Is there a gap in a qubit chain with the moves 0101 ↔ 1100 and 0111 ↔ 1101 ↔ 1110?

Each site of an infinite chain has the states |0⟩, |1⟩, and H = Σhᵢ, where hᵢ acts on 4 consecutive sites as P₁ + 3P₂ + P₃, with orthogonal projectors on
P₁: |0101⟩ − 2|1100⟩
P₂: |0111⟩ − |1101⟩ + |1110⟩
P₃: the span of |0010⟩, |1001⟩, |1010⟩
Bound Δ, the infimum of the positive spectrum over all finite defects and domain walls between zero-energy states.

All bounds are rounded outwards (lower ones down, upper ones up).

The moves conserve the count N(1). Up to period 3, the repeating patterns on which no term acts are 0 and 1.

Upper bounds. H maps a finite defect in such patterns only to other shapes and positions of it, and any positive level among these is at least Δ (z is the Bloch phase per step, tried at ±1). A search of hundreds of defects for low levels gave these examples:
- …000 10011 000… and …000 1000101 000… form a closed class, which stays in place. On it 5H = [[14,−2], [−2,16]]. Here the lowest level is (15 − √5)/5 ≤ 2.553.
- …000 1 000… cannot move. On it H = 1.
- …000 11 000… and …000 101 000… form a closed class, which stays in place. On it 5H = [[4,−2], [−2,11]]. Here the lowest level is (15 − √65)/10 ≤ 0.6938.
- …111 00 111… reaches more than 1000 shapes. Keeping 3, 10, 40, 200, 1000 of them, always adding the narrowest neighbour (widths up to 4, 11, 41, 201, 1001), and minimizing ⟨H²⟩/⟨H⟩, which ignores zero modes, gives Δ ≤ 2.45, 0.729, 0.283, 0.244, 0.242, the last at z = 1.

On 5 sites, h₁+h₂ splits the strings on which it acts into connected classes:
00010 (and 4 more with this spectrum): 1
00101 01100 (and 1 more with this spectrum): [[6,−2], [−2,4]]/5, characteristic polynomial 5x² − 10x + 4, eigenvalues (5 − √5)/5, (5 + √5)/5
00111 01101 01110 10101 11010 11100: [[5,−5,5,0,0,0], [−5,5,−5,0,0,0], [5,−5,10,0,−5,5], [0,0,0,6,0,−2], [0,0,−5,0,10,−5], [0,0,5,−2,−5,9]]/5, characteristic polynomial x(5x⁵ − 45x⁴ + 135x³ − 163x² + 74x − 8), eigenvalues 0, 0.154, 0.724, 1.36, 2.46, …
01011 11001: [[1,−2], [−2,9]]/5, characteristic polynomial 5x² − 10x + 1, eigenvalues (5 − 2√5)/5, (5 + 2√5)/5
01111 10111 11011 11101 11110: [[1,0,−1,1,0], [0,1,0,−1,1], [−1,0,1,−1,0], [1,−1,−1,2,−1], [0,1,0,−1,1]], eigenvalues 0 (×3), 2, 4
10010: 2

On 7 sites, h₁+h₂+h₃+h₄ has these lowest classes:
0000101 0001100 (and 1 more with this spectrum): [[6,−2], [−2,4]]/5, characteristic polynomial 5x² − 10x + 4, eigenvalues (5 − √5)/5, (5 + √5)/5
the 14 strings connected to 0000111: eigenvalues 0, 0.187, 0.682, 0.747, 0.882, …
0001010 0011000 (and 2 more with this spectrum): [[11,−2], [−2,4]]/5, characteristic polynomial 5x² − 15x + 8, eigenvalues (15 − √65)/10, (15 + √65)/10
the 32 strings connected to 0001111: eigenvalues 0, 0.0811, 0.250, 0.290, 0.469, …
the 21 strings connected to 0011111: eigenvalues 0.0292, 0.0737, 0.157, 0.190, …
0100101 0101100 1100100: [[11,−2,0], [−2,5,−2], [0,−2,14]]/5, characteristic polynomial 25x³ − 150x² + 271x − 134, eigenvalues 0.805, 2.30, 2.90
0111111 1011111 1101111 1110111 1111011 1111101 1111110: [[1,0,−1,1,0,0,0], [0,1,0,−1,1,0,0], [−1,0,2,−1,−1,1,0], [1,−1,−1,3,−1,−1,1], [0,1,−1,−1,2,−1,0], [0,0,1,−1,−1,2,−1], [0,0,0,1,0,−1,1]], characteristic polynomial x³(x − 2)(x − 4)(x² − 6x + 4), eigenvalues 0 (×3), 3 − √5, 2, 4, 3 + √5
1001010 1011000: [[16,−2], [−2,4]]/5, characteristic polynomial 5x² − 20x + 12, eigenvalues (10 − 2√10)/5, (10 + 2√10)/5

Lower bounds. Let εₘ be the least nonzero level of m consecutive terms with open ends. Terms more than 3 apart commute, so their products are ≥ 0, and ‖h‖ ≤ 3. Squaring the block and adding its translates, as Knabe did, then gives Δ ≥ (mεₘ − 3² × 3)/(m − 3), which no length below makes positive. A semidefinite program also looks for a γ for which H² − γH splits into positive m-term pieces and positive distant products, so Δ ≥ γ.
m | largest matrix | εₘ ≥ | in the class of | unknowns in the program | γ | seconds
4 | 32 | 0.0292 | 0011111 | 185 | fails (≈ −2.2) | 0.07
5 | 58 | 0.0478 | 00111111 | 883 | fails (≈ −0.64) | 0.4
6 | 126 | 0.0444 | 001111111 | – | not run | 0.04
7 | 244 | 0.0407 | 0011111111 | – | not run | 0.1

So Δ ≤ 0.242, and none of these lower bounds is positive.